Sturmian bounds for He₄H₅¹²⁺ as a piece of the honeycomb lattice

Nuclei 1–9, of charges 2, 1, 1, 1, 1, 2, 1, 2, 2, are fixed in the xy plane at (0,1), (1,0), (1,2), (3,0), (3,2), (4,1), (6,1), (7,0) and (7,2), with x in units of 0.4 and y in units of 0.4√3. An electron in ℝ³, at distances r₁, …, r₉ from them, has H = −½Δ − 2/r₁ − 1/r₂ − 1/r₃ − 1/r₄ − 1/r₅ − 2/r₆ − 1/r₇ − 2/r₈ − 2/r₉ in atomic units. We enclose its ground energy E.

Bounds are rounded outwards (lower ones down, upper ones up), and the ratios Mv/v up for E's lower bound and down for its upper one. Gaps and percentages of −E come from the printed bounds.

The point group C₂v makes the sites within {2,3}, {4,5} and {8,9} equivalent. The table gives the distances Rᵢⱼ, the potential of the other charges Zⱼ, and ⟨H⟩ (rounded up) in each nucleus's own 1s orbital. Distances, overlaps and matrices are shown rounded, but used unrounded.
site | to 1 | to 2,3 | to 4,5 | to 6 | to 7 | to 8,9 | Σ Zⱼ/Rᵢⱼ | 1s energy
1 | – | 0.8 (×2) | 1.39 (×2) | 1.6 | 2.4 | 2.88 (×2) | 7.00 | −8.70
2 | 0.8 | 1.39 | 0.8, 1.6 | 1.39 | 2.12 | 2.4, 2.77 | 8.57 | −7.25
4 | 1.39 | 0.8, 1.6 | 1.39 | 0.8 | 1.39 | 1.6, 2.12 | 9.46 | −7.92
6 | 1.6 | 1.39 (×2) | 0.8 (×2) | – | 0.8 | 1.39 (×2) | 9.33 | −10.8
7 | 2.4 | 2.12 (×2) | 1.39 (×2) | 0.8 | – | 0.8 (×2) | 10.7 | −8.21
8 | 2.88 | 2.4, 2.77 | 1.6, 2.12 | 1.39 | 0.8 | 1.39 | 6.71 | −8.52
Site 6 gives E ≤ −10.8, and merging all 13 units of charge gives E ≥ −84.5.

In the inner product of −½Δ + k²/2, k/rᵢ = Σₙ Pᵢₙ/n, where Pᵢₙ projects on the n² Sturmians of shell n about site i (hydrogen orbitals, all with exponent k). So H ≥ −k²/2 exactly when K = Σ ZᵢPᵢₙ/n is at most k (Birman–Schwinger). Past shell N, replacing 1/n by 1/(N+1) raises K and gives a lower bound on E, while replacing it by 0 gives an upper bound. As Σₙ Pᵢₙ = 1, either leaves a finite matrix.

For N = 1, K ≤ 6.5 + ½Σ ZᵢPᵢ₁, and that sum's nonzero eigenvalues are those of Mᵢⱼ = S(Rᵢⱼ)Zⱼ, with the overlap S(R) = (1+kR)e^(−kR). For a positive v, the top one lies between the least and greatest (Mv)ᵢ/vᵢ (Collatz–Wielandt). At k = 7.6, S(0.8) = 0.016 and the rest are under 0.0005. Here are M, with its columns summed over equivalent sites, and a v:
M | 1 | 2,3 | 4,5 | 6 | 7 | 8,9 | v | Mv/v
1 | 2 | 0.032 | 0.001 | <0.001 | <0.001 | <0.001 | 1 | 2.034
2 | 0.032 | 1.000 | 0.016 | 0.001 | <0.001 | <0.001 | 1 | 1.050
4 | 0.001 | 0.016 | 1.000 | 0.032 | <0.001 | <0.001 | 1 | 1.051
6 | <0.001 | 0.001 | 0.032 | 2 | 0.016 | 0.001 | 1 | 2.051
7 | <0.001 | <0.001 | 0.001 | 0.032 | 1 | 0.065 | 1 | 1.098
8 | <0.001 | <0.001 | <0.001 | 0.001 | 0.016 | 2.001 | 1 | 2.018
So K ≤ 6.5 + 2.051/2 ≤ 7.6, and E ≥ −28.88.
For the upper bound, K ≥ Σ ZᵢPᵢ₁. At k = 2.9, S(0.8) = 0.326, S(1.39) = 0.090, S(1.6) = 0.054, S(2.12) = 0.015, S(2.4) = 0.0076, S(2.77) = 0.0029 and S(2.88) = 0.0022. Here are M, with its columns summed over equivalent sites, and a v:
M | 1 | 2,3 | 4,5 | 6 | 7 | 8,9 | v | Mv/v
1 | 2 | 0.653 | 0.180 | 0.109 | 0.008 | 0.009 | 4 | 2.910
2 | 0.653 | 1.090 | 0.381 | 0.180 | 0.015 | 0.021 | 3 | 3.014
4 | 0.180 | 0.381 | 1.090 | 0.653 | 0.090 | 0.140 | 4 | 3.171
6 | 0.109 | 0.180 | 0.653 | 2 | 0.326 | 0.361 | 8 | 2.918
7 | 0.015 | 0.031 | 0.180 | 0.653 | 1 | 1.305 | 6 | 3.103
8 | 0.004 | 0.010 | 0.070 | 0.180 | 0.326 | 2.180 | 5 | 2.926
So K reaches 2.910 ≥ 2.9, and E ≤ −4.205.

More shells, with k tuned, give these bounds in interval arithmetic. Only functions invariant under C₂v are needed, as the ground state is positive.
N | functions | tail 13/(N+1) | lower | upper | gap/(−E) | time
1 | 6 | 13/2 | −28.2 | −4.3 | 213% | 60 ms
2 | 21 | 13/3 | −16.4 | −6.3 | 90% | 60 ms
3 | 51 | 13/4 | −12.8 | −8.2 | 41% | 40 ms
4 | 99 | 13/5 | −11.8 | −9.6 | 20% | 70 ms
6 | 270 | 13/7 | −11.34 | −11.00 | 3.0% | 0.1 s
8 | 570 | 13/9 | −11.279 | −11.183 | 0.85% | 0.5 s
12 | 1701 | 1 | −11.256 | −11.229 | 0.24% | 5.6 s
From N = 8 to 12 the gap falls like N^−3.1. The upper bound passes site 6's −10.8 by N = 6. An uncertified Ritz calculation in 459 Gaussians gives −11.246.

A cut only misprices the weight beyond it. Here, uncertified, are the N = 12 trial state's weights ⟨Pᵢₙ⟩ in percent, the Gaussians' ⟨1/rᵢ⟩ = −∂E/∂Zᵢ, and the same derivative of the N = 2 lower bound.
site | n=1 | 2 | 3 | 4 | 5 | 6 | 7 | n>7 | ⟨1/rᵢ⟩ | at N=2
1 | 1.1 | 3.3 | 9.7 | 20.5 | 27.3 | 20.6 | 9.2 | 8.3 | 0.644 | 1.92
2 | 1.2 | 5.8 | 16.2 | 27.5 | 26.6 | 13.4 | 4.6 | 4.7 | 0.728 | 1.80
4 | 8.0 | 25.5 | 36.8 | 21.6 | 5.0 | 1.4 | 0.5 | 1.2 | 1.16 | 1.88
6 | 51.5 | 33.2 | 11.0 | 3.1 | 0.7 | 0.2 | 0.1 | 0.2 | 2.13 | 4.39
7 | 15.1 | 29.3 | 30.7 | 17.9 | 4.4 | 1.0 | 0.5 | 1.1 | 1.33 | 1.99
8 | 2.3 | 7.6 | 19.4 | 29.1 | 23.9 | 10.7 | 3.4 | 3.6 | 0.794 | 2.19
So ⟨−½Δ⟩ ≈ −11.25 + 2×0.644 + 2×0.728 + 2×1.16 + 2×2.13 + 1.33 + 4×0.794 ≈ 2.6. Cutting only some sites from 8 shells to 2 drops the lower bound from −11.28 to −12.79 for {8,9} (13% of −E), −12.14 for {1} (7.7%), −11.99 for {2,3} (6.3%), −11.52 for {4,5} (2.1%), −11.38 for {7} (0.89%) and −11.32 for {6} (0.36%).

Multiplying every length by t, at N = 8, with the nuclear repulsion U ≥ 53.12/t:
t | E | gap/(−E) | E + U at least
0.25 | [−30.654, −30.625] | 0.095% | 181
0.5 | [−19.019, −18.976] | 0.23% | 87.2
0.75 | [−14.048, −13.984] | 0.46% | 56.7
1 | [−11.279, −11.183] | 0.86% | 41.8
1.25 | [−9.53, −9.38] | 1.6% | 32.9
1.5 | [−8.33, −8.12] | 2.6% | 27.0
2 | [−6.86, −6.43] | 6.7% | 19.7
E rises with t (Lieb–Simon), so each row's lower bound holds out to the next, starting from −84.5 at t = 0. That keeps E + U above He⁺'s −2 for all t ≤ 2.